Which solvable potential comes closest to the Tietz potential?

In the continuum in three dimensions, H = −½∇² + V(r) in atomic units, with V(r) = −60/(r(1 + r)²). With n radial nodes, bound the levels (n = 0, ℓ = 1), (n = 0, ℓ = 2), (n = 1, ℓ = 1) and (n = 2, ℓ = 0) by pointwise comparison with solvable potentials. Errors, in brackets, are relative to the binding energy.

Bounds are rounded outwards (lower ones down, upper ones up). Errors and the gap come from the printed numbers.

Let U be V plus the centrifugal term. If U − W ≥ c everywhere, min–max puts each level above c plus W's level, and U − W ≤ c puts it below. Each c is proved in interval arithmetic, for rounded parameters. Only some of the forms tried are listed. On each side the last is the best, leaving aside any that barely improves on a simpler one. Errors are measured from the middle of the node count's interval.

For n = 0, ℓ = 1, U = −60/(r(1 + r)²) + 1/r², and a validated node count gives −343.343 < E < −343.342.
- The Kratzer form, W = ½[s(s − 1)/r² − b/r], has the level ½[−b²/(2n + 2s)²]. With s = 1.82 and b = 98.7: W = 0.7462/r² − 49.35/r and U − W ≥ 0, tightest at r ≈ 0.049 and ∞. Adding ½[−(98.7/3.64)²] ≈ −367.6 gives E ≥ −368 (7.2%).
- The Eckart form, W = ½[s(s − 1)α²/sinh²(αr) − bα coth(αr)], has the level ½[−b²/(2n + 2s)² − α²(n + s)²] if b > 2α(n + s)². With α = 2.6, s = 2 and b = 120: W = 6.76/sinh²(2.6r) − 156 coth(2.6r) and U − W ≥ 119.729, tightest at r ≈ 0.12. Adding ½[−(120/4)² − 5.2²] ≈ −463.520 gives E ≥ −343.80 (0.13%).
- Coulomb, with s = 2 and b = 119: W = 1/r² − 59.5/r and U − W ≤ 101.7, tightest at r ≈ 0.057. Adding ½[−(119/4)²] ≈ −442.53 gives E ≤ −340.8 (0.74%).
- Eckart, with α = 1.8, s = 2 and b = 119: W = 3.24/sinh²(1.8r) − 107.1 coth(1.8r) and U − W ≤ 107.11, tightest at r ≈ 0.077 and ∞. Adding ½[−(119/4)² − 3.6²] ≈ −449.01 gives E ≤ −341.9 (0.42%).
- From above, the search found no gain from moving s away from 2 in the Coulomb form.
The gap is 0.55%. This is how far the two best curves lie from U:
r | 0.026 | 0.047 | 0.079 | 0.12 | 0.18
probability inside r | 2% | 15% | 50% | 83% | 98%
Eckart, below | 1.51 | 0.91 | 0.30 | 0.004 | 0.36
Eckart, above | 8.11 | 1.61 | 0.15 | 1.12 | 3.40

For n = 0, ℓ = 2, U = −60/(r(1 + r)²) + 3/r², and a validated node count gives −105.511 < E < −105.510.
- Eckart, with α = 2.2, s = 2.99 and b = 118: W = 14.399242/sinh²(2.2r) − 129.8 coth(2.2r) and U − W ≥ 110.649, tightest at r ≈ 0.24. Adding ½[−(118/5.98)² − 6.578²] ≈ −216.320 gives E ≥ −105.68 (0.16%).
- Coulomb, with s = 3 and b = 114: W = 3/r² − 57/r and U − W ≤ 77.58, tightest at r ≈ 0.16. Adding ½[−(114/6)²] ≈ −180.50 gives E ≤ −102.9 (2.5%).
- Eckart, with α = 1.6, s = 3 and b = 116: W = 7.68/sinh²(1.6r) − 92.8 coth(1.6r) and U − W ≤ 94.25, tightest at r ≈ 0.17. Adding ½[−(116/6)² − 4.8²] ≈ −198.41 gives E ≤ −104.1 (1.3%).

For n = 1, ℓ = 1, U = −60/(r(1 + r)²) + 1/r², and a validated node count gives −109.058 < E < −109.057.
- Kratzer, with s = 1.66 and b = 91.9: W = 0.5478/r² − 45.95/r and U − W ≥ −0.1, tightest at r ≈ 0.068 and ∞. Adding ½[−(91.9/5.32)²] ≈ −149.2 gives E ≥ −150 (38%).
- Eckart, with α = 2.3, s = 1.99 and b = 119: W = 5.2109145/sinh²(2.3r) − 136.85 coth(2.3r) and U − W ≥ 111.877, tightest at r ≈ 0.22. Adding ½[−(119/5.98)² − 6.877²] ≈ −221.645 gives E ≥ −109.77 (0.65%).
- Coulomb, with s = 2 and b = 114: W = 1/r² − 57/r and U − W ≤ 77.58, tightest at r ≈ 0.16. Adding ½[−(114/6)²] ≈ −180.50 gives E ≤ −102.9 (5.6%).
- Eckart, with α = 1.6, s = 2 and b = 117: W = 2.56/sinh²(1.6r) − 93.6 coth(1.6r) and U − W ≤ 95.9, tightest at r ≈ 0.14. Adding ½[−(117/6)² − 4.8²] ≈ −201.65 gives E ≤ −105.7 (3.1%).

For n = 2, ℓ = 0, U = −60/(r(1 + r)²), and a validated node count gives −110.816 < E < −110.815.
- Kratzer, with s = 0.9 and b = 111: W = −0.045/r² − 55.5/r and U − W ≥ 0, tightest at r ≈ 0.020 and ∞. Adding ½[−(111/5.8)²] ≈ −183.1 gives E ≥ −184 (66%).
- Eckart, with α = 2.3, s = 1 and b = 120: W = −138 coth(2.3r) and U − W ≥ 112.283, tightest at r ≈ 0.25. Adding ½[−(120/6)² − 6.9²] ≈ −223.805 gives E ≥ −111.53 (0.64%).
- Coulomb, with s = 1 and b = 114: W = −57/r and U − W ≤ 77.58, tightest at r ≈ 0.16. Adding ½[−(114/6)²] ≈ −180.50 gives E ≤ −102.9 (7.1%).
- Eckart, with α = 1.6, s = 1 and b = 117: W = −93.6 coth(1.6r) and U − W ≤ 95.06, tightest at r ≈ 0.14. Adding ½[−(117/6)² − 4.8²] ≈ −201.65 gives E ≤ −106.5 (3.9%).

By these comparisons, the step from (n = 0, ℓ = 1) up to (n = 2, ℓ = 0) is between 230.3 and 237.3, which proves their order.